Energy bounds for the spin-½ Heisenberg chain with bonds from the substitution A → AAB, B → ABB

An infinite chain has spins Sₙ of length ½ (ħ = 1). A bond of type A adds Sₙ·Sₙ₊₁ to H, and one of type B adds 0.75 Sₙ·Sₙ₊₁. The letters are those of the infinite word that A → AAB, B → ABB generates. Bound the ground-state energy per site, e.

Bounds are rounded outwards (lower ones down, upper ones up). Gaps come from the printed bounds.

The word begins AABAABABBAABAABABBAABABB. The letter counts transform by [[2, 1], [1, 2]], with leading eigenvalue 3, so A and B have frequencies 1/2 and 1/2. Counting longer words in the substituted ones gives theirs likewise. Share each term equally among the windows of three spins that hold it. H is the sum of the windows' operators, so e is at least the mean of their lowest levels.

bonds | frequency | operator | lowest level
AA | 1/6 | 0.5 S₁·S₂ + 0.5 S₂·S₃ | −0.5
AB | 1/3 | 0.5 S₁·S₂ + 0.375 S₂·S₃ | −(7 + 2√13)/32 ≈ −0.4441
BA | 1/3 | 0.375 S₁·S₂ + 0.5 S₂·S₃ | −(7 + 2√13)/32 ≈ −0.4441
BB | 1/6 | 0.375 S₁·S₂ + 0.375 S₂·S₃ | −0.375

So e ≥ −0.4419.

On five spins equal shares give −0.4255. Shares may depend on the word, if they still add up along the chain. These optimized and rounded ones do better:

bonds | frequency | operator | lowest level
AABA | 1/6 | 0.05 S₁·S₂ + 0.1 S₂·S₃ + 0.1 S₃·S₄ + 0.05 S₄·S₅ | −(2 + √13)/40 ≈ −0.1401
ABAA | 1/18 | 0.3 S₁·S₂ + 0.55 S₂·S₃ + 0.7 S₃·S₄ + 0.45 S₄·S₅ | −0.9375
ABAB | 1/9 | 0.3 S₁·S₂ + 0.6 S₂·S₃ + 0.95 S₃·S₄ + 0.45 S₄·S₅ | −1.0858
ABBA | 1/6 | 0 | 0
BAAB | 1/6 | 0.05 S₁·S₂ + 0.2 S₂·S₃ + 0.15 S₃·S₄ + 0.05 S₄·S₅ | −0.2152
BABB | 1/6 | 0 | 0
BBAA | 1/9 | 0.3 S₁·S₂ + 0.7 S₂·S₃ + 0.75 S₃·S₄ + 0.45 S₄·S₅ | −1.0329
BBAB | 1/18 | 0.3 S₁·S₂ + 0.75 S₂·S₃ + S₃·S₄ + 0.45 S₄·S₅ | −1.1731

So e ≥ −0.4119.

From above, cut the chain into blocks in symmetrized ground states, so that cut bonds average to zero. For example, open blocks have ground energies −0.750 for A, −0.563 for B, −1.448 for AAB, −1.563 for ABA, −1.385 for ABB and −1.286 for BAB. Optimized cuts give e ≤ −0.328 for blocks of up to 2 spins, −0.357 for 4, −0.372 for 6, −0.373 for 8, −0.377 for 10, −0.380 for 12 and −0.382 for 14. With up to six, the main blocks are ABBAA (33% of the spins), AABAB (29%) and ABBAB (18%). After 6 substitutions A and B become blocks of 729 and 729 spins that tile the chain with the frequencies of A and B. On them, matrix-product states of bond dimension 16 have energies of at most −284.73 and −284.62, so the mean energy over the mean length gives e ≤ −0.390.

In the optimized lower bounds below, each window may pass to the next any operator on their common spins, which can beat the shares printed above. A gap is the distance to −0.390, as a fraction of |e| ≈ 0.390.

spins | words | equal shares | gap | optimized | gap | time
3 | 4 | −0.4419 | 13% | −0.4419 | 13% | 0.1 s
4 | 6 | −0.474 | 22% | −0.440 | 13% | 0.2 s
5 | 8 | −0.4255 | 9.1% | −0.411 | 5.4% | 0.5 s
6 | 10 | −0.439 | 13% | −0.411 | 5.4% | 0.7 s
7 | 12 | −0.417 | 6.9% | −0.401 | 2.8% | 2 s
8 | 14 | −0.425 | 9.0% | −0.401 | 2.8% | 8 s

Hence −0.401 ≤ e ≤ −0.390. The lower bound comes from the optimized windows of seven spins in this table, by a separate certificate that is not printed.